When does a star of 1 + 1 + 1 relativistic bosons with masses 1, 4 and 6 collapse?

In the 3D continuum, H = Σ √(pᵢ² + mᵢ²) − GΣ mᵢmⱼ/rᵢⱼ, with ħ = c = 1. The bosons are 1 of mass 1 (A), 1 of mass 4 (B) and 1 of mass 6 (C). Bound G*, the coupling beyond which H has no lower bound.

Final and intermediate bounds are rounded outwards (lower ones down, upper ones up), with each t rounded up. Gaps come from the printed bounds.

1. Sharing out the pairs. By Kato's inequality, √(p² + m²) ≥ |p| ≥ 2/(πr) about any point. Split each pair's attraction between its two ends, and call a particle's total its load. Then H ≥ 0 if G times every load is at most 2/π. In units of G, the strengths total 4 for AB, 6 for AC and 24 for BC.
Split evenly, each A carries (0.5·4 + 0.5·6) = 5, B carries (0.5·4 + 0.5·24) = 14 and C carries (0.5·6 + 0.5·24) = 15. So G* ≥ 2/(π·15) ≥ 0.04244.
If A takes all of AB, A takes all of AC and B takes 0.5 of BC, each A carries (4 + 6) = 10, B carries (0.5·24) = 12 and C carries (0.5·24) = 12. So G* ≥ 2/(π·12) ≥ 0.05305.

2. A collapsing state. √(p² + m²) ≤ |p| + m, and e^(−ar) has ⟨|p|⟩ = 8a/(3π). Clouds from e^(−ar) and e^(−br) have ⟨1/r₁₂⟩ = ab(a² + 3ab + b²)/(a + b)³, which is 5a/8 at a = b. Put A in e^(−λr), B in e^(−3λr) and C in e^(−3λr). The kinetic energy is at most the rest mass plus 56λ/(3π). The attraction is Gλ times 4·3·(1² + 3·3 + 3²)/4³ + 6·3·(1² + 3·3 + 3²)/4³ + 24·5·3/8 ≥ 53.906. If that wins, ⟨H⟩ → −∞ as λ grows, so G* ≤ 56/(3π·53.906) ≤ 0.11023.

Result: 0.05305 ≤ G* ≤ 0.11023. Relative to the upper bound, 0.11023, the gaps are 61.5% (even split) and 51.9% (tuned split).

Below collapse, use √(p² + m²) ≥ t|p| + m√(1 − t²) with t ≥ πG·load/2, so that t|p| cancels each load. From above, ⟨√(p² + m²)⟩ ≤ √(⟨p²⟩ + m²). At G = 0.03, t = 0.472, 0.566, 0.566 puts the lowest energy above √(1 − 0.472²) + 4·√(1 − 0.566²) + 6·√(1 − 0.566²) ≥ 9.125. Step 2's state at λ = 0.35 puts it below √(0.35² + 1²) + √(1.05² + 4²) + √(1.05² + 6²) − 0.03·0.35·53.906 ≤ 10.721, against the rest mass 11.

Second case. The bosons are 1 of mass 1 (A), 1 of mass 4 (B) and 1 of mass 10 (C).

1. Sharing out the pairs. In units of G, the strengths total 4 for AB, 10 for AC and 40 for BC.
Split evenly, each A carries (0.5·4 + 0.5·10) = 7, B carries (0.5·4 + 0.5·40) = 22 and C carries (0.5·10 + 0.5·40) = 25. So G* ≥ 2/(π·25) ≥ 0.02546.
If A takes all of AB, A takes all of AC and B takes 0.5 of BC, each A carries (4 + 10) = 14, B carries (0.5·40) = 20 and C carries (0.5·40) = 20. So G* ≥ 2/(π·20) ≥ 0.03183.

2. A collapsing state. Put A in e^(−λr), B in e^(−5λr) and C in e^(−5λr). The kinetic energy is at most the rest mass plus 88λ/(3π). The attraction is Gλ times 4·5·(1² + 3·5 + 5²)/6³ + 10·5·(1² + 3·5 + 5²)/6³ + 40·5·5/8 ≥ 138.28. If that wins, ⟨H⟩ → −∞ as λ grows, so G* ≤ 88/(3π·138.28) ≤ 0.06753.

Result: 0.03183 ≤ G* ≤ 0.06753. Relative to the upper bound, 0.06753, the gaps are 62.3% (even split) and 52.9% (tuned split).

At G = 0.02, t = 0.440, 0.629, 0.629 puts the lowest energy above √(1 − 0.440²) + 4·√(1 − 0.629²) + 10·√(1 − 0.629²) ≥ 11.781. Step 2's state at λ = 0.3 puts it below √(0.3² + 1²) + √(1.5² + 4²) + √(1.5² + 10²) − 0.02·0.3·138.28 ≤ 14.599, against the rest mass 15.

Third case. The bosons are 1 of mass 1 (A), 1 of mass 6 (B) and 1 of mass 10 (C).

1. Sharing out the pairs. In units of G, the strengths total 6 for AB, 10 for AC and 60 for BC.
Split evenly, each A carries (0.5·6 + 0.5·10) = 8, B carries (0.5·6 + 0.5·60) = 33 and C carries (0.5·10 + 0.5·60) = 35. So G* ≥ 2/(π·35) ≥ 0.01818.
If A takes all of AB, A takes all of AC and B takes 0.5 of BC, each A carries (6 + 10) = 16, B carries (0.5·60) = 30 and C carries (0.5·60) = 30. So G* ≥ 2/(π·30) ≥ 0.02122.

2. A collapsing state. Put A in a state so wide that only its rest mass counts, B in e^(−λr) and C in e^(−λr). The kinetic energy is at most the rest mass plus 16λ/(3π). The attraction is Gλ times 60·5·1/8 = 37.5. If that wins, ⟨H⟩ → −∞ as λ grows, so G* ≤ 16/(3π·37.5) ≤ 0.04528.

Result: 0.02122 ≤ G* ≤ 0.04528. Relative to the upper bound, 0.04528, the gaps are 59.8% (even split) and 53.1% (tuned split).

At G = 0.01, t = 0.252, 0.472, 0.472 puts the lowest energy above √(1 − 0.252²) + 6·√(1 − 0.472²) + 10·√(1 − 0.472²) ≥ 15.073. Step 2's state at λ = 1.4 puts it below 1 + √(1.4² + 6²) + √(1.4² + 10²) − 0.01·1.4·37.5 ≤ 16.734, against the rest mass 17.